Quantum Max Cut on a strip of 7 edge-sharing triangles

On 9 qubits, hᵢⱼ = (1 − SWAPᵢⱼ)/2 projects on a singlet. Bound the top eigenvalue λ of Σ hᵢⱼ over the 15 edges 1–2, 1–3, 2–3, 2–4, 3–4, 3–5, 4–5, 4–6, 5–6, 5–7, 6–7, 6–8, 7–8, 7–9, 8–9.

Bounds are rounded outwards (lower ones down, upper ones up). Percentages come from the printed bounds, and the share of λ that the matching achieves is rounded down.

Any state's score bounds λ from below. A maximum cut, {1,4,5,8,9} | {2,3,6,7}, misses 2–3, 4–5, 6–7, 8–9, and scores 11/2 as a product state. Singlets on the matching 2–4, 3–5, 6–8, 7–9 leave 1/4 on the other edges, and score 4 + 11/4 = 6.75.

From above, a star of d edges has Σh ≤ (d+1)/2, so the positive parts of 2⟨h⟩ − 1 form a fractional matching. Its dual, yᵢ + yⱼ ≥ 1 with y = 1/2 on every vertex, gives λ ≤ (15 + 4.5)/2 = 9.75.

Squares of Hermitian operators are nonnegative, and expand by h² = h and {hᵢⱼ, hᵢₖ} = (hᵢⱼ + hᵢₖ − hⱼₖ)/2. Images are under (1 9)(2 8)(3 7)(4 6).
  (4 − 2h₁₂ − h₂₃ − 3h₂₄)² = 16 − 8h₁₂ − 4.5h₂₃ − 10.5h₂₄ − h₁₃ − 3h₁₄ − 1.5h₃₄, weight 23, 2 images
  (8 − 4h₁₃ − 3h₃₄ − 5h₃₅)² = 64 − 32h₁₃ − 25.5h₃₄ − 37.5h₃₅ − 6h₁₄ − 10h₁₅ − 7.5h₄₅, weight 5, 2 images
  (10 − 6h₂₄ − 3(h₃₄ + h₄₅) − 4h₄₆)² = 100 − 54h₂₄ − 31.5(h₃₄ + h₄₅) − 40h₄₆ − 9(h₂₃ + h₂₅) − 12h₂₆ − 4.5h₃₅ − 6(h₃₆ + h₅₆), weight 9, 2 images
  (5 − 3(h₃₅ + h₅₇) − (h₄₅ + h₅₆))² = 25 − 13.5(h₃₅ + h₅₇) − 5.5(h₄₅ + h₅₆) − 1.5(h₃₄ + h₃₆ + h₄₇ + h₆₇) − 4.5h₃₇ − 0.5h₄₆, weight 18
  (3 − 2(h₁₂ + h₁₃ + h₂₃))² = 9 − 6(h₁₂ + h₁₃ + h₂₃), weight 91, 2 images
  (3 − 2(h₃₄ + h₃₅ + h₄₅))² = 9 − 6(h₃₄ + h₃₅ + h₄₅), weight 43, 2 images
The weighted sum is ≥ 0, with constant 2×23×16 + 2×5×64 + 2×9×100 + 18×25 + 2×91×9 + 2×43×9 = 6038. Dropping non-edges, each coefficient of −h should reach 730:
  1–2, 8–9: 23×8 + 91×6 = 730
  1–3, 7–9: 23×1 + 5×32 + 91×6 = 729, short by 1 each
  2–3, 7–8: 23×4.5 + 9×9 + 91×6 = 730.5
  2–4, 6–8: 23×10.5 + 9×54 = 727.5, short by 2.5 each
  3–4, 6–7: 23×1.5 + 5×25.5 + 9×31.5 + 18×1.5 + 43×6 = 730.5
  3–5, 5–7: 5×37.5 + 9×4.5 + 18×13.5 + 43×6 = 729, short by 1 each
  4–5, 5–6: 5×7.5 + 9×31.5 + 9×6 + 18×5.5 + 43×6 = 732
  4–6: 2×9×40 + 18×0.5 = 729, short by 1
Since h ≤ 1, λ ≤ (6038 + 10)/730 < 8.2850.

Diagonalization certifies 7.68121 ≤ λ ≤ 7.68122. Measured from the lower end, the stars are 27% off and these squares 7.9%. At level k of a hierarchy, a semidefinite program finds the best sum of squares of degree-k polynomials in Paulis or swaps:
  Pauli level 1 (20 moments): λ ≤ 10.0702, 31% off
  swap level 1 (218 moments): λ ≤ 7.8922, 2.7% off
  Pauli level 2 (218 moments, 0.1 s): λ ≤ 7.7950, 1.5% off
  swap level 1 plus products of two edges (685 moments, 0.6 s): λ ≤ 7.68122, <0.001% off

Uncertified ⟨h⟩ at swap level 1 (in brackets, the top eigenstate), for one edge of each symmetry class: 0.62 (0.52) on 1–2, 0.67 (0.74) on 1–3, 0.19 (0.19) on 2–3, 0.77 (0.80) on 2–4, 0.42 (0.46) on 3–4, 0.66 (0.57) on 3–5, 0.34 (0.33) on 4–5, 0.57 (0.48) on 4–6. The relaxation puts 12.161 on the 36 pairs within {1…9}, where a total spin ≥ 1/2 allows (9 − 1)(9 + 3)/8 = 12. That constraint alone gives 7.8619, closing 14% of the gap.

Total spin 9/2 scores 0. For each lower total spin S, the top eigenvalue, and its bound from swap level 1 with ⟨hS²⟩ = S(S+1)⟨h⟩ imposed:
  S = 7/2, irrep [8,1], dimension 9 − 1 = 8: x/2 ≈ 2.891, where x⁴ − 14x³ + 66x² − 115x + 47 = 0; bound 3.004
  S = 5/2, irrep [7,2], dimension 36 − 9 = 27: 5.193; bound 5.382
  S = 3/2, irrep [6,3], dimension 84 − 36 = 48: 6.760; bound 7.002
  S = 1/2, irrep [5,4], dimension 126 − 84 = 42: 7.681; bound 7.852
Only S = 1/2 has a bound reaching λ.

By the printed squares alone, the matching achieves 6.75/8.2850 ≥ 81.4% of λ.